A rotor, row by row in Fourier space

(a) A particle on a ring has H = p² + V on 2π-periodic functions, with p = −i d/dθ and V = −6 cos θ − cos 2θ. Enclose its lowest energy E₀.
(b) As in (a), with V = −10 cos θ − cos 2θ.

Bounds are rounded outwards (lower ones down, upper ones up). Gaps and percentages come from the rounded numbers as printed.

(a) On e^(inθ), H has the diagonal dₙ = n², with −3 at distance 1 and −1/2 at distance 2. For weights wₙ > 0, 2|ab| ≤ ta² + b²/t with t = wₘ/wₙ on each link shows that H ≥ E if (dₙ − E)wₙ ≥ Σ|Hₙₘ|wₘ, summed over m ≠ n, in every row. Start from w = 1 and raise the weights to the least integers that work.

For E = −16/3 the weights are 2, 4, 5, 4, 2 at n = −2, …, 2, and by symmetry half the rows suffice:
  n = 0: (16/3)·5 = 80/3 ≥ 3(4 + 4) + (1/2)(2 + 2) = 26
  n = 1: (19/3)·4 = 76/3 ≥ 3(5 + 2) + (1/2)(4 + 1) = 47/2
  n = 2: (28/3)·2 = 56/3 ≥ 3(4 + 1) + (1/2)(5 + 1) = 18
Further out w = 1, the left side is at least 43/3 and the right at most 23/2. So E₀ ≥ −16/3 > −5.334.

For E = −79/16 the weights are 2, 5, 15, 32, 42, 32, 15, 5, 2 at n = −4, …, 4, and by symmetry half the rows suffice:
  n = 0: (79/16)·42 = 1659/8 ≥ 3(32 + 32) + (1/2)(15 + 15) = 207
  n = 1: (95/16)·32 = 190 ≥ 3(42 + 15) + (1/2)(32 + 5) = 379/2
  n = 2: (143/16)·15 = 2145/16 ≥ 3(32 + 5) + (1/2)(42 + 2) = 133
  n = 3: (223/16)·5 = 1115/16 ≥ 3(15 + 2) + (1/2)(32 + 1) = 135/2
  n = 4: (335/16)·2 = 335/8 ≥ 3(5 + 1) + (1/2)(15 + 1) = 26
Further out w = 1, the left side is at least 479/16 and the right at most 12. So E₀ ≥ −79/16 > −4.938.

The amplitudes 1, 3, 6, 8, 6, 3, 1 from n = −3 give E₀ ≤ [9 + 36 + 36 + 36 + 36 + 9 − 6(3 + 18 + 48 + 48 + 18 + 3) − (6 + 24 + 36 + 24 + 6)]/(1 + 9 + 36 + 64 + 36 + 9 + 1) = −127/26 < −4.884.

So −4.938 ≤ E₀ ≤ −4.884, a gap of 2.6% of the zero-point energy (2.10). Numerically (uncertified) E₀ ≈ −4.9049. On the same scale the lower bounds −5.334 and −4.938 miss it by 20% and 1.6%, and the upper by 1.0%.

(b) On e^(inθ), H has the diagonal dₙ = n², with −5 at distance 1 and −1/2 at distance 2.

For E = −9 the weights are 2, 3, 5, 6, 5, 3, 2 at n = −3, …, 3, and by symmetry half the rows suffice:
  n = 0: 9·6 = 54 ≥ 5(5 + 5) + (1/2)(3 + 3) = 53
  n = 1: 10·5 = 50 ≥ 5(6 + 3) + (1/2)(5 + 2) = 97/2
  n = 2: 13·3 = 39 ≥ 5(5 + 2) + (1/2)(6 + 1) = 77/2
  n = 3: 18·2 = 36 ≥ 5(3 + 1) + (1/2)(5 + 1) = 23
Further out w = 1, the left side is at least 25 and the right at most 17. So E₀ ≥ −9.

For E = −137/16 the weights are 2, 5, 13, 24, 30, 24, 13, 5, 2 at n = −4, …, 4, and by symmetry half the rows suffice:
  n = 0: (137/16)·30 = 2055/8 ≥ 5(24 + 24) + (1/2)(13 + 13) = 253
  n = 1: (153/16)·24 = 459/2 ≥ 5(30 + 13) + (1/2)(24 + 5) = 459/2
  n = 2: (201/16)·13 = 2613/16 ≥ 5(24 + 5) + (1/2)(30 + 2) = 161
  n = 3: (281/16)·5 = 1405/16 ≥ 5(13 + 2) + (1/2)(24 + 1) = 175/2
  n = 4: (393/16)·2 = 393/8 ≥ 5(5 + 1) + (1/2)(13 + 1) = 37
Further out w = 1, the left side is at least 537/16 and the right at most 18. So E₀ ≥ −137/16 > −8.563.

The amplitudes 1, 3, 7, 13, 16, 13, 7, 3, 1 from n = −4 give E₀ ≤ [16 + 81 + 196 + 169 + 169 + 196 + 81 + 16 − 10(3 + 21 + 91 + 208 + 208 + 91 + 21 + 3) − (7 + 39 + 112 + 169 + 112 + 39 + 7)]/(1 + 9 + 49 + 169 + 256 + 169 + 49 + 9 + 1) = −6021/712 < −8.456.

So −8.563 ≤ E₀ ≤ −8.456, a gap of 4.2% of the zero-point energy (2.53). Numerically (uncertified) E₀ ≈ −8.4718. On the same scale the lower bounds −9.000 and −8.563 miss it by 21% and 3.6%, and the upper by 0.62%.